Bounding H² instead of H: the transverse-field Ising model on a triangle

Each site has a spin ½ with Pauli matrices X, Y, Z, and a string is a product of these. Enclose the lowest eigenvalue E₀ of
  (a) H = −3Z₁Z₂ − 3Z₁Z₃ − 3Z₂Z₃ − X₁ − X₂ − X₃
  (b) H = Z₁Z₂ + Z₁Z₃ + Z₂Z₃ − 2X₁ − 2X₂ − 2X₃

Bounds are rounded outwards (lower ones down, upper ones up). Percentages come from the rounded numbers as printed.

(a) A sum Σ aP of mutually anticommuting strings squares to Σ a², so it is at least −√(Σ a²). Splitting the terms into such groups,
  −X₁ − 3Z₁Z₂ ≥ −√(1 + 9) = −√10
  −X₂ − 3Z₂Z₃ ≥ −√(1 + 9) = −√10
  −X₃ − 3Z₁Z₃ ≥ −√(1 + 9) = −√10
and E₀ ≥ −3√10 ≥ −9.4869.

In H², only commuting pairs leave cross terms:
  2(−3Z₁Z₂)(−3Z₁Z₃) = 18Z₂Z₃
  2(−3Z₁Z₂)(−3Z₂Z₃) = 18Z₁Z₃
  2(−3Z₁Z₂)(−X₃) = 6Z₁Z₂X₃
  2(−3Z₁Z₃)(−3Z₂Z₃) = 18Z₁Z₂
  2(−3Z₁Z₃)(−X₂) = 6Z₁X₂Z₃
  2(−3Z₂Z₃)(−X₁) = 6X₁Z₂Z₃
  2(−X₁)(−X₂) = 2X₁X₂
  2(−X₁)(−X₃) = 2X₁X₃
  2(−X₂)(−X₃) = 2X₂X₃
So H² = 30 + 18Z₂Z₃ + 18Z₁Z₃ + 6Z₁Z₂X₃ + 18Z₁Z₂ + 6Z₁X₂Z₃ + 6X₁Z₂Z₃ + 2X₁X₂ + 2X₁X₃ + 2X₂X₃.

Grouping again,
  2X₁X₂ + 18Z₁Z₃ + 6X₁Z₂Z₃ ≤ √(4 + 324 + 36) = 2√91
  18Z₁Z₂ + 2X₂X₃ + 6Z₁X₂Z₃ ≤ √(324 + 4 + 36) = 2√91
  2X₁X₃ + 6Z₁Z₂X₃ + 18Z₂Z₃ ≤ √(4 + 36 + 324) = 2√91
Thus H² ≤ 30 + 6√91 and E₀ ≥ −9.3401.

For an upper bound, start from the uniform mixture with Z₁Z₃ = Z₂Z₃ = 1. With c = cos θ and s = sin θ, U = exp(iθG/2) has U†PU = cP + i·sPG if P anticommutes with G. Apply U in turn for
  G = Y₂Z₃, c₁ = 40/41, s₁ = −9/41
  G = Z₁Y₃, c₂ = 40/41, s₂ = −9/41
  G = Y₁Z₃, c₃ = 40/41, s₃ = −9/41
Only products of the fixed strings have nonzero means in the starting state, so ⟨Z₁Z₂⟩ = c₁c₃ = 1600/1681, ⟨Z₁Z₃⟩ = c₂c₃ = 1600/1681, ⟨Z₂Z₃⟩ = c₁c₂ = 1600/1681, ⟨X₁⟩ = −c₂s₃ = 360/1681, ⟨X₂⟩ = −s₁ = 9/41, ⟨X₃⟩ = −s₂c₃ = 360/1681. This gives ⟨H⟩ = −3·(1600/1681) − 3·(1600/1681) − 3·(1600/1681) − 360/1681 − 9/41 − 360/1681 ≤ −9.2141.

Hence −9.3401 ≤ E₀ ≤ −9.2141, a gap of 1.4% of the trial energy's depth below the spectrum's mean (at 0). Numerically (uncertified) E₀ ≈ −9.2915, so the upper bound has 61% of the slack.

(b) Grouping the terms,
  −2X₁ + Z₁Z₂ ≥ −√(4 + 1) = −√5
  −2X₂ + Z₂Z₃ ≥ −√(4 + 1) = −√5
  −2X₃ + Z₁Z₃ ≥ −√(4 + 1) = −√5
and E₀ ≥ −3√5 ≥ −6.7083.

The cross terms are
  2(Z₁Z₂)(Z₁Z₃) = 2Z₂Z₃
  2(Z₁Z₂)(Z₂Z₃) = 2Z₁Z₃
  2(Z₁Z₂)(−2X₃) = −4Z₁Z₂X₃
  2(Z₁Z₃)(Z₂Z₃) = 2Z₁Z₂
  2(Z₁Z₃)(−2X₂) = −4Z₁X₂Z₃
  2(Z₂Z₃)(−2X₁) = −4X₁Z₂Z₃
  2(−2X₁)(−2X₂) = 8X₁X₂
  2(−2X₁)(−2X₃) = 8X₁X₃
  2(−2X₂)(−2X₃) = 8X₂X₃
So H² = 15 + 2Z₂Z₃ + 2Z₁Z₃ − 4Z₁Z₂X₃ + 2Z₁Z₂ − 4Z₁X₂Z₃ − 4X₁Z₂Z₃ + 8X₁X₂ + 8X₁X₃ + 8X₂X₃. Shifting H cancels Z₂Z₃, Z₁Z₃ and Z₁Z₂: (H − 1)² = 16 − 4Z₁Z₂X₃ − 4Z₁X₂Z₃ − 4X₁Z₂Z₃ + 8X₁X₂ + 8X₁X₃ + 4X₁ + 8X₂X₃ + 4X₂ + 4X₃.

Grouping again,
  8X₁X₂ − 4Z₁X₂Z₃ ≤ √(64 + 16) = 4√5
  8X₁X₃ − 4X₁Z₂Z₃ ≤ √(64 + 16) = 4√5
  8X₂X₃ − 4Z₁Z₂X₃ ≤ √(64 + 16) = 4√5
  4X₁ + 4X₂ + 4X₃ ≤ 12 (term by term)
Thus (H − 1)² ≤ 28 + 12√5 and E₀ ≥ −6.405.

For an upper bound, take the state (unnormalized, with Z = 1 on ↑):
  2|↑↑↑⟩ + 3|↑↑↓⟩ + 3|↑↓↑⟩ + 3|↑↓↓⟩ + 3|↓↑↑⟩ + 3|↓↑↓⟩ + 3|↓↓↑⟩ + 2|↓↓↓⟩ on sites 1, 2 and 3, with ⟨X₁⟩ = ⟨X₂⟩ = ⟨X₃⟩ = 30/31, ⟨Z₁Z₂⟩ = ⟨Z₁Z₃⟩ = ⟨Z₂Z₃⟩ = −5/31
This gives ⟨H⟩ = −5/31 − 5/31 − 5/31 − 2·(30/31) − 2·(30/31) − 2·(30/31) = −195/31 ≤ −6.2903.

Hence −6.405 ≤ E₀ ≤ −6.2903, a gap of 1.8% of the trial energy's depth below the spectrum's mean (at 0). Numerically E₀ ≈ −6.2915, so the lower bound has 99% of the slack.